Spin-3/2 Ising model on the ABC-stacked kagome lattice, with J₁, J₂, h and D

The infinite ABC-stacked kagome lattice has sites (3,0,0), (1,1,0), (0,1,1), repeated with periods (2,0,1), (0,2,−1) and (−2,2,1), with metric R² = x² + xy + y² + 4z². Each site has a doubled spin S = ±1 or ±3, and H = Σ J SᵢSⱼ + Σ D Sᵢ² − Σ h Sᵢ, counting each pair once, with couplings labelled by symmetry class.

class | R² | example | pairs per site
1 | 3 | (3,0,0) to (1,1,0) | 2
2 | 5 | (1,1,0) to (0,1,1) | 2

Bound the ground-state energy per site, E₀, for (J₁, J₂, h, D) = (20, 11, 81, 31), (5, 3, 84, 8) and (−4, 1, 1, 2).

With spatial averages M = ⟨S⟩, Q = ⟨S²⟩ and C = ⟨SᵢSⱼ⟩, the energy per site is E = 2J₁C₁ + 2J₂C₂ − hM + DQ. An inequality that holds in every state of a small cluster can be averaged over all the cluster's symmetry images. That makes it a linear constraint on these moments in any configuration, periodic or not. Below, a, b, c, … are the values on a cluster's sites, in order, and brackets give the classes of their pairs. Each step adds a constraint that the last optimum violates, and minimizes E again. The steps were picked from a wider search, with the final certificate known.

For (20, 11, 81, 31), E = −81M + 31Q + 40C₁ + 22C₂. Term by term, E ≥ −770 at the moments (M, Q, C₁, C₂) = (3, 1, −9, −9).
On the site a (1,1,0), ⟨(a−2)²⟩ = 4 − 4M + Q ≥ 1, as the sum is odd, so L₁ = 3 − 4M + Q ≥ 0. It was −8 at the last optimum; now linear programming gives E ≥ −608 at (1, 1, −9, −9).
On (3,0,0), (1,1,0) [in class 1], (a+b−1)² ≥ 1 gives L₂ = −2M + Q + C₁ ≥ 0. It was −10; now E ≥ −282 at (3, 9, −3, −9).
On (1,1,0), (0,1,1) [in class 2], (a+b−1)² ≥ 1 gives L₃ = −2M + Q + C₂ ≥ 0. It was −6; now E ≥ −279 at (0, 9, −9, −9).
On the equilateral triangle a (2,−1,0), b (3,0,0), c (1,1,0) [all pairs in class 1], (a+b+c)² ≥ 1 gives L₄ = −1 + 3Q + 6C₁ ≥ 0. It was −28; now E ≥ −536/3 at (7/3, 9, −13/3, −13/3).
On the sites of L₃, −3a − 3b + ab ≥ −9 in all 4² states, so L₅ = 9 − 6M + C₂ ≥ 0. It was −28/3; now E ≥ −277/3 at (0, 9, −13/3, −9).
On (1,1,0), (0,1,1), (1,2,1) [bc in class 1; ab, ac in 2], (a+b+c−2)² ≥ 1 gives L₆ = 3 − 12M + 3Q + 2C₁ + 4C₂ ≥ 0. It was −44/3; now E ≥ −110/3 at (5/3, 19/3, −3, 1).
On the sites of L₄, (a+b+c−2)² ≥ 1 gives L₇ = 1 − 4M + Q + 2C₁ ≥ 0. It was −16/3; now E ≥ −50/3 at (1/3, 1, −1/3, −1/3).
The certificate is E + 50/3 = (43/12)L₄ + (11/2)L₆ + (15/4)L₇, in which no term is negative. From above, a search of periodic cells suggests S = −3 at (1,0,2); S = +3 at (1,1,0); otherwise S = +1, with periods (2,0,1), (0,2,−1), (−2,2,1) (3-site cell). Per cell SᵢSⱼ sums to −18 over 6 and −18 over 6 pairs, and the moments are (1/3, 19/3, −3, −3), so E₀ = −50/3.
Relative to the ordering energy (a uniformly random configuration’s energy minus this one’s), 155 + 50/3 = 515/3, the gap went 439%, 344%, 155%, 153%, 94%, 44%, 12%, 0, and dropping one constraint reopens it to 83% (L₄), 44% (L₆) or 12% (L₇).

For (5, 3, 84, 8), E = −84M + 8Q + 10C₁ + 6C₂. With L₁ to L₇, E ≥ −116 at (3, 9, 1, 9).
On the sites of L₂, (a+b−3)² ≥ 1 gives L₈ = 4 − 6M + Q + C₁ ≥ 0. It was −4; now E ≥ −88 at (2, 9, −1, 3).
On the sites of L₄, (a+b+c−4)² ≥ 1 gives L₉ = 5 − 8M + Q + 2C₁ ≥ 0. It was −4; now E ≥ −572/7 at (11/7, 23/7, 15/7, 3/7).
On the sites of L₃, (a+b−3)² ≥ 1 gives L₁₀ = 4 − 6M + Q + C₂ ≥ 0. It was −12/7; now E ≥ −80 at (2, 5, 3, 3).
On the sites of L₆, (a+b+c−6)² ≥ 1 gives L₁₁ = 35 − 36M + 3Q + 2C₁ + 4C₂ ≥ 0. It was −4; now E ≥ −76 at (3, 9, 5, 9).
On the sites of L₄, (a+b+c−6)² ≥ 1 gives L₁₂ = 35 − 36M + 3Q + 6C₁ ≥ 0. It was −16; now E ≥ −220/3 at (5/3, 11/3, 7/3, 7/3).
The certificate is E + 220/3 = 3L₉ + (3/2)L₁₁ + (1/6)L₁₂. Take S = −1 where x + y ≡ 0 mod 2; otherwise S = +3 (3-site cell). Per cell SᵢSⱼ sums to 6 over 6 and 6 over 6 pairs, and the moments are (5/3, 19/3, 1, 1), so E₀ = −220/3.
Relative to the ordering energy, 40 + 220/3 = 340/3, the gap went 38%, 13%, 7.4%, 5.9%, 2.4%, 0, and dropping one constraint reopens it to 3.5% (L₉), 3.5% (L₁₁) or 2.4% (L₁₂).

For (−4, 1, 1, 2), E = −M + 2Q − 8C₁ + 2C₂. With L₁ to L₁₂, E ≥ −81 at (−3, 1, 9, −7).
On the sites of L₂, (b−a+1)² ≥ 1 gives L₁₃ = Q − C₁ ≥ 0. It was −8; now E ≥ −72 at (0, 9, 9, −9).
The certificate is E + 72 = (1/6)L₅ + 2L₁₃ + 6(9 − C₁) + (11/6)(9 + C₂). Take S = −3 where z ≡ 0 mod 2; otherwise S = +3 (6-site cell). Per cell SᵢSⱼ sums to 108 over 12 and −108 over 12 pairs, which matches the optimum, so E₀ = −72.
Relative to the ordering energy, 10 + 72 = 82, the gap went 11%, 0, and dropping one constraint reopens it to 11% (L₁₃). Dropping just L₅ costs nothing. For general couplings the multipliers are h/6 on L₅, D on L₁₃, −2J₁ − D on (9 − C₁) and (12J₂ − h)/6 on (9 + C₂). Varying D alone, the proof holds for 0 ≤ D ≤ 8.

The searches whose results were kept took 0.2 s.